⁶⁵Zn in the p3/2–f5/2–p1/2 shell model with pairing and quadrupole forces

⁶⁵Zn is modelled as two protons and seven neutrons outside an inert ⁵⁶Ni core, in the finite basis of the orbits 1p3/2, 0f5/2 and 1p1/2 at ε = 0, 0.8 and 1.1 MeV. They interact only through isovector pairing of time-reversed states, with G = 0.3 MeV (so that a J = 0 pair in one orbit gains (j + ½)G), and the force −0.05 MeV·(r₁r₂/b²)² P₂(cos θ₁₂) between distinct nucleons, for oscillator orbitals of length b. Bound the ground-state energy E, the lowest of 6,457 levels.

Bounds are rounded outwards (lower ones down, upper ones up). Gaps come from the printed numbers, and each set of other percentages is rounded to sum to 100%, counting any unlisted rest.

Diagonal elements of the interaction V, in MeV:
p3/2–p3/2, J = 0…3: −0.80, −0.04, 0.12, −0.04
p3/2–f5/2, J = 1…4: −0.17, 0.05, 0.10, −0.07 (T = 0) and −0.15, −0.004, 0.15, −0.04 (T = 1)
p3/2–p1/2, J = 1, 2: −0.20, −0.04 (T = 0) and 0.20, 0.04 (T = 1)
f5/2–f5/2, J = 0…5: −1.13, −0.15, −0.02, 0.10, 0.12, −0.08
f5/2–p1/2, J = 2, 3: 0.03, −0.14 (T = 0) and −0.03, 0.14 (T = 1)
p1/2–p1/2, J = 0, 1: −0.30, 0
Between J = 0 pairs in p3/2, f5/2, p1/2, V ≈ [−0.80, −0.78, −0.71; −0.78, −1.13, −0.76; −0.71, −0.76, −0.30].

Average over all determinants of protons (p3/2)², neutrons (p3/2)⁴ (f5/2)³. Pair counts times means of the unrounded V, isospin 0 then 1, are 5·(−0.0405) + 10·(−0.0325) for p3/2–p3/2, 3·(−0.0100) + 15·0.0100 for p3/2–f5/2 and 3·(−0.0137) for f5/2–f5/2. With Σε = 2.4, this centroid gives E ≤ 1.96.

H is the sum over 36 pairs of V + (ε₁ + ε₂)/8, whose lowest eigenvalues, with their (J, T), are at least −2.162 (0, 1), −0.373 (1, 0), −0.317 (1, 0) and −0.234 (2, 0). So E ≥ 36·(−2.162) ≥ −77.84. By Sasaki's bound one pair state holds at most (9 − 1)/2 = 4 pairs, so filling the multiplets gives E ≥ 12·(−2.162) + 12·(−0.373) + 12·(−0.317) ≥ −34.23.

Minimizing ⟨H⟩ over two-body density matrices that obey necessary conditions gives a lower bound. Coupled to good angular momentum, the matrix has 63 entries, with ⟨T²⟩ ≥ 35/4. D, Q and G require ⟨O†O⟩ ≥ 0 for O = aa, a†a† and a†a, and T1 and T2 require ⟨O†O + OO†⟩ ≥ 0 for a†a†a† and a†a†a, in blocks labelled by the rank and isospin of O. Where a row's optimum clearly violates a block not yet imposed, one is named. The last row gives up isospin averaging, to fix exactly Z = 2 valence protons.
conditions | blocks, largest size | E ≥ | gap | violated eigenvalue | time
D | 10, 5 | −77.82 | 2409% | G(1, 0): −3.0 | 20 ms
DQ | 20, 5 | −77.82 | 2409% | G(1, 0): −3.0 | 40 ms
DG | 22, 8 | −5.57 | 137% | T2(5/2, 1/2): −0.21 | 50 ms
DQG | 32, 8 | −5.57 | 137% | T2(5/2, 1/2): −0.21 | 70 ms
+T1 | 45, 22 | −4.99 | 119% | T2(1/2, 1/2): −0.17 | 0.2 s
+T2 | 60, 66 | −3.10 | 59% | – | 0.9 s
+sharp Z | 64, 130 | −2.55 | 42% | – | 14 s
From above, Hartree–Fock (0.1 s) gives 0.69 and diagonalization (6,457 states, 0.2 s) gives −1.22. So −2.55 ≤ E ≤ −1.22 MeV, with the lower bound from the +sharp Z row, whose own certificate isn't printed. Gaps to that upper bound are shares of 3.18 MeV, the trial state's gain below the centroid.

In the trial state, the DQG certificate's squares make up its gap of 4.35 MeV (G 64%, D 36%). Of its 12 G blocks, these matter most. Listed, from unrounded values, are the lowest eigenvalue at the DQ optimum, the MeV lost if the block is dropped, its squares' value in the trial state, and the main transitions in its leading square (where that is well determined).
block | eigenvalue | loss | value | transitions
(1, 0) | −3.03 | 4.1 | 0.44 | 40% p3/2→p3/2, 39% f5/2→f5/2, 20% f5/2→p3/2
(3, 0) | −2.93 | 1.8 | 0.56 | 34% p1/2→f5/2, 22% f5/2→f5/2, 21% f5/2→p1/2
(2, 0) | −2.98 | 0.77 | 0.40 | 60% f5/2→p3/2, 12% f5/2→f5/2, 11% p1/2→p3/2
(5, 0) | −2.29 | 0.47 | 0.37 | 100% f5/2→f5/2
(4, 0) | −2.59 | 0.46 | 0.17 | 67% f5/2→p3/2, 33% p3/2→f5/2
(1, 1) | −0.72 | 0.20 | 0.67 | 47% p1/2→p1/2, 29% f5/2→p3/2, 10% p3/2→f5/2
(0, 0) | 2.94 | 0.069 | 0.16 | –

The orbits' occupations (uncertified), and the number of pairs in the fullest J = 0 isotriplet, with I the total spin:
optimum | p3/2 | f5/2 | p1/2 | pairs | ⟨I²⟩
DQ | 3.35 | 3.92 | 1.73 | 36.00 | −337.2
DQG | 3.52 | 4.40 | 1.08 | 3.20 | 0.0
+T1 | 3.74 | 4.33 | 0.93 | 3.12 | 0.0
+T2 | 4.62 | 3.70 | 0.67 | 2.74 | 1.1
Hartree–Fock | 5.34 | 3.20 | 0.45 | 1.60 | 15.0
diagonalization | 4.80 | 3.55 | 0.66 | 2.50 | 8.8

The lowest level of each of these spins, with the same H, has these two lower bounds and upper bound:
I | DQG | +T2, proton number fixed exactly | E ≤
1/2 | −5.55 | −2.52 | −0.78
3/2 | −5.48 | −2.39 | −0.96
5/2 | −5.36 | −2.15 | −1.22
7/2 | −5.20 | −1.80 | 0.12
9/2 | −4.97 | −1.33 | 0.08
11/2 | −4.65 | −0.72 | 0.70
13/2 | −4.22 | 0.05 | 1.19
These figures can't order I = 1/2, 3/2, 7/2 or 9/2 against I = 5/2. Above the I = 5/2 level, I = 11/2 lies at 0.50 to 2.85 and I = 13/2 lies at 1.27 to 3.34 MeV.